Weighted clusters for the spin-1/2 Heisenberg model on a bond-depleted pyrochlore lattice, J = (1, 0.3, 0.6, 0.6)

Spins 1/2 sit on an infinite pyrochlore lattice with 1/3 of its bonds removed. Its 3D cell has eight sites (A1 to A4, B1 to B4), and A4(0,0,1) is A4 shifted by (0,0,1) cells. Each cell's 16 bonds form four symmetry classes:
class 1, J₁ = 1: A1–A2, A1–A3, A2–A4(0,0,1), A3–A4 (making chains)
class 2, J₂ = 0.3: A1–B2, A2–B1, A3–B3, A4–B4(0,0,−1) (making dimers)
class 3, J₃ = 0.6: A1–B4(0,1,0), A2–B3(−1,0,1), A3–B1(1,0,0), A4–B2(0,−1,0) (making dimers)
class 4, J₄ = 0.6: A1–B1, A2–B4, A3–B2, A4–B3 (making dimers)
H = Σ J Sᵢ·Sⱼ counts each bond once, with ħ = 1. Bound the ground-state energy per site, e.

Bounds are rounded outwards (lower ones down, upper ones up). Unless stated otherwise, gaps and percentages come from the printed numbers.

Let c₁, c₂, c₃, c₄ be the means of ⟨S·S⟩ over each class. Then e = 0.5 c₁ + 0.15 c₂ + 0.3 c₃ + 0.3 c₄. Adding angular momenta shows 2c₁ + c₃ + c₄ ≥ −3/2 on a four-arm star (A1, A2, A3, B1, B4(0,1,0)), c₁ + c₂ + c₃ + c₄ ≥ −3/2 on a four-arm star (A1, A2, B1, B2, B4(0,1,0)) and 2c₁ + c₂ + c₃ + c₄ ≥ −7/4 on a five-arm star (A1, A2, A3, B1, B2, B4(0,1,0)). Multiplying by 0.15, 0.1 and 0.05 and summing gives e ≥ −0.4625.

Any state bounds e from above. These repeat a unit along the given cell vectors, perhaps with commuting or disjoint gates on top, so that interval arithmetic can evaluate them on the infinite lattice.
optimized unit | repeated by | e ≤
16 unentangled spins | (1,1,0) (1,−1,0) (0,0,1) | −0.2375 + 10⁻⁶
16 spins with 32 commuting gates exp(−iθSᶻSᶻ), one a bond, in local axes | (1,1,0) (1,−1,0) (0,0,1) | −0.3357
one 16-site cluster | (1,1,0) (1,−1,0) (0,0,1) | −0.3151
one 16-site cluster joined by three 4-site and one 3-site gate | (1,1,0) (1,−1,0) (0,0,1) | −0.3456

For Anderson's cluster bound, spread one cell's total couplings, 4 for c₁, 1.2 for c₂, 2.4 for c₃ and 2.4 for c₄, over the matching terms in a cluster, to make an operator W. Averaged over its symmetry copies, ⟨W⟩ = 8e in the ground state, so e ≥ λ/8 for its lowest eigenvalue λ. The weights can be tuned, and other terms added with weights that cancel over equivalent places, since neither changes that average. These are six of 47 clusters tried with tuned weights, each the best trade-off of bound and simplicity in its size range, except V, picked as a weaker contrast:
I, A1 with its five neighbours: A1, A2, B1, A3, B2, B4(0,1,0)
II, A1 with its five neighbours and two further sites: A1, A2, B1, A3, B2, B4(0,1,0), B1(1,0,0), A2(0,1,0)
III, B1 with its three neighbours and seven further sites: B1, A1, A2, A3(−1,0,0), A1(−1,0,0), B2(−1,0,0), A3, B2, B3(−1,0,0), A4(−1,0,0), B4(0,1,0)
IV, B1 with its three neighbours and eight further sites: B1, A1, A2, A3(−1,0,0), A1(−1,0,0), B2(−1,0,0), A3, B2, B3(−1,0,0), A4(−1,0,0), B4(0,1,0), B3(−1,0,1)
V, a class-1 bond with its seven neighbours and four further sites: A1, A2, B1, A4(0,0,1), B4, A3, B2, B4(0,1,0), B3(−1,0,1), A4(0,1,1), A2(0,1,0), B3(0,0,1), A3(0,0,1)
VI, a class-4 bond with its five neighbours and seven further sites: A1, B1, A2, A3, B2, B4(0,1,0), A3(−1,0,0), B2(−1,0,0), A1(−1,0,0), A2(0,1,0), A4(0,1,1), B3(−1,0,0), A4(−1,0,0), B1(1,0,0)

The table has certified lower bounds on e, with the number of free weights in brackets. The gap is from a row's best bound to the best trial state's energy, relative to that energy's magnitude, 0.3456.
cluster | sites | bonds by class | equal weights | tuned weights | added pair terms | added four-site terms | gap | seconds
I | 6 | 2+2+1+2 | −0.4222 | −0.3768 (3) | none free | none free | 9.0% | 0.1
II | 8 | 2+2+2+3 | −0.4370 | −0.3764 (5) | −0.3764 (7) | −0.3764 (10) | 8.9% | 0.2
III | 11 | 4+4+2+4 | −0.4175 | −0.3711 (10) | −0.3693 (18) | not run | 6.9% | 2
IV | 12 | 4+4+3+4 | −0.4291 | −0.3711 (11) | −0.3692 (21) | not run | 6.8% | 3
V | 13 | 5+5+2+5 | −0.4560 | −0.3724 (13) | −0.3656 (34) | not run | 5.8% | 11
VI | 14 | 5+5+3+5 | −0.4285 | −0.3706 (14) | −0.3679 (36) | not run | 6.5% | 13
On V, tuned weights close 76% of the gap from −0.4560 and added pair terms 6.2%.

Number the sites of III from 1 to 11. Each row's terms share its weight evenly.
for | terms | equal weight | mean in a ground state of that W | tuned weight
c₁ | 2–3 | 1 | −0.371 | 0.711
c₁ | 2–7 | 1 | −0.217 | 0.694
c₁ | 4–5 | 1 | −0.230 | 1.33
c₁ | 4–10 | 1 | −0.227 | 1.265
c₂ | 1–3 | 0.3 | −0.083 | 0.457
c₂ | 2–8 | 0.3 | 0.168 | 0.049
c₂ | 4–9 | 0.3 | 0.172 | 0.05
c₂ | 5–6 | 0.3 | −0.644 | 0.644
c₃ | 1–4 | 1.2 | −0.627 | 1.627
c₃ | 2–11 | 1.2 | −0.551 | 0.773
c₄ | 1–2 | 0.6 | −0.042 | 1.02
c₄ | 4–6 | 0.6 | 0.145 | 1.315
c₄ | 7–8 | 0.6 | −0.688 | 0.033
c₄ | 9–10 | 0.6 | −0.691 | 0.032
Equal weights let c₄ be −0.691 on 9–10 but 0.145 on the equivalent 4–6. Tuning gives these two terms the weights 0.032 and 1.3, and both means become −0.352 in a mixture of the tuned W's lowest states. For total Sᶻ = 1/2, 3/2, 5/2, 7/2, 9/2, W's lowest levels are −2.9682, −2.9681, −2.9680, −2.9679, −1.0809, and no other sector goes below the least of them. With these rounded weights, interval Cholesky factorization proves W ≥ −2.9682, so e ≥ −0.3711.

That optimum still tells apart operators that the lattice makes equivalent. Added terms equalize the sets (a), (b) and (c) in turn, each the best of up to four tried, using three of the eight further free weights.
set | added terms | mean just before its turn | weight
(a) | S·S on 1–10 | 0.230 | −0.551
(a) | S·S on 7–11 | 0.248 | 0.551
(b) | S·S on 1–5 | 0.220 | −0.088
(b) | S·S on 3–11 | 0.242 | 0.088
(c) | S·S on 1–7 | 0.201 | −0.098
(c) | S·S on 6–10 | 0.224 | 0.098
The 14 earlier weights are now 1.087, 1.016, 0.989, 0.908, 0.642, 0.003, 0.093, 0.462, 1.276, 1.124, 1.37, 0.969, 0.002, 0.059. With this rounding, W ≥ −2.9586, so e ≥ −0.3699, a gain of 0.0012. With unrounded weights, the three steps bring 79%, 8% and 13% of the gain. The table's −0.3693 comes from a separate certificate, with all 18 free weights tuned to seven decimals.

The best lower bound is the table's entry for V with added pair terms, whose certificate isn't printed. So −0.3656 ≤ e ≤ −0.3456, which is 0.1081 to 0.1281 below the unentangled state's −0.2375. Diagonalizing 16 sites with periods (1,1,0) (1,−1,0) (0,0,1) gives an uncertified −0.3605.
uncertified mean | optimum of cluster V | best trial state | difference × coefficient in e
c₁ | −0.3252 | −0.3255 | −0.0002
c₂ | 0.1828 | 0.1799 | −0.0004
c₃ | −0.4054 | −0.3666 | 0.0116
c₄ | −0.3624 | −0.3329 | 0.0089
The last column adds up to 0.0199, which differs from cluster V's gap of 0.0200 owing to rounding.

Retuning cluster IV, without added terms, at other values of J₂ gives these bounds, beside its uncertified means:
J₂ | e ≥ | c₁ | c₂ | c₃ | c₄
−0.3 | −0.4393 | −0.37 | 0.24 | −0.35 | −0.37
−0.1 | −0.4159 | −0.37 | 0.23 | −0.36 | −0.37
0.1 | −0.3930 | −0.37 | 0.23 | −0.37 | −0.36
0.5 | −0.3655 | −0.31 | −0.06 | −0.48 | −0.16
0.7 | −0.3789 | −0.27 | −0.22 | −0.48 | −0.08
1.1 | −0.4663 | −0.21 | −0.59 | −0.26 | 0.14
Used as a trial state at another J₂, the original ground state has energy e + (0.5 c₂)(J₂ − 0.3), which can't be below that row's bound. Since e ≤ −0.3456, J₂ = 0.7 gives c₂ ≥ (−0.3789 + 0.3456)/0.2 ≥ −0.167.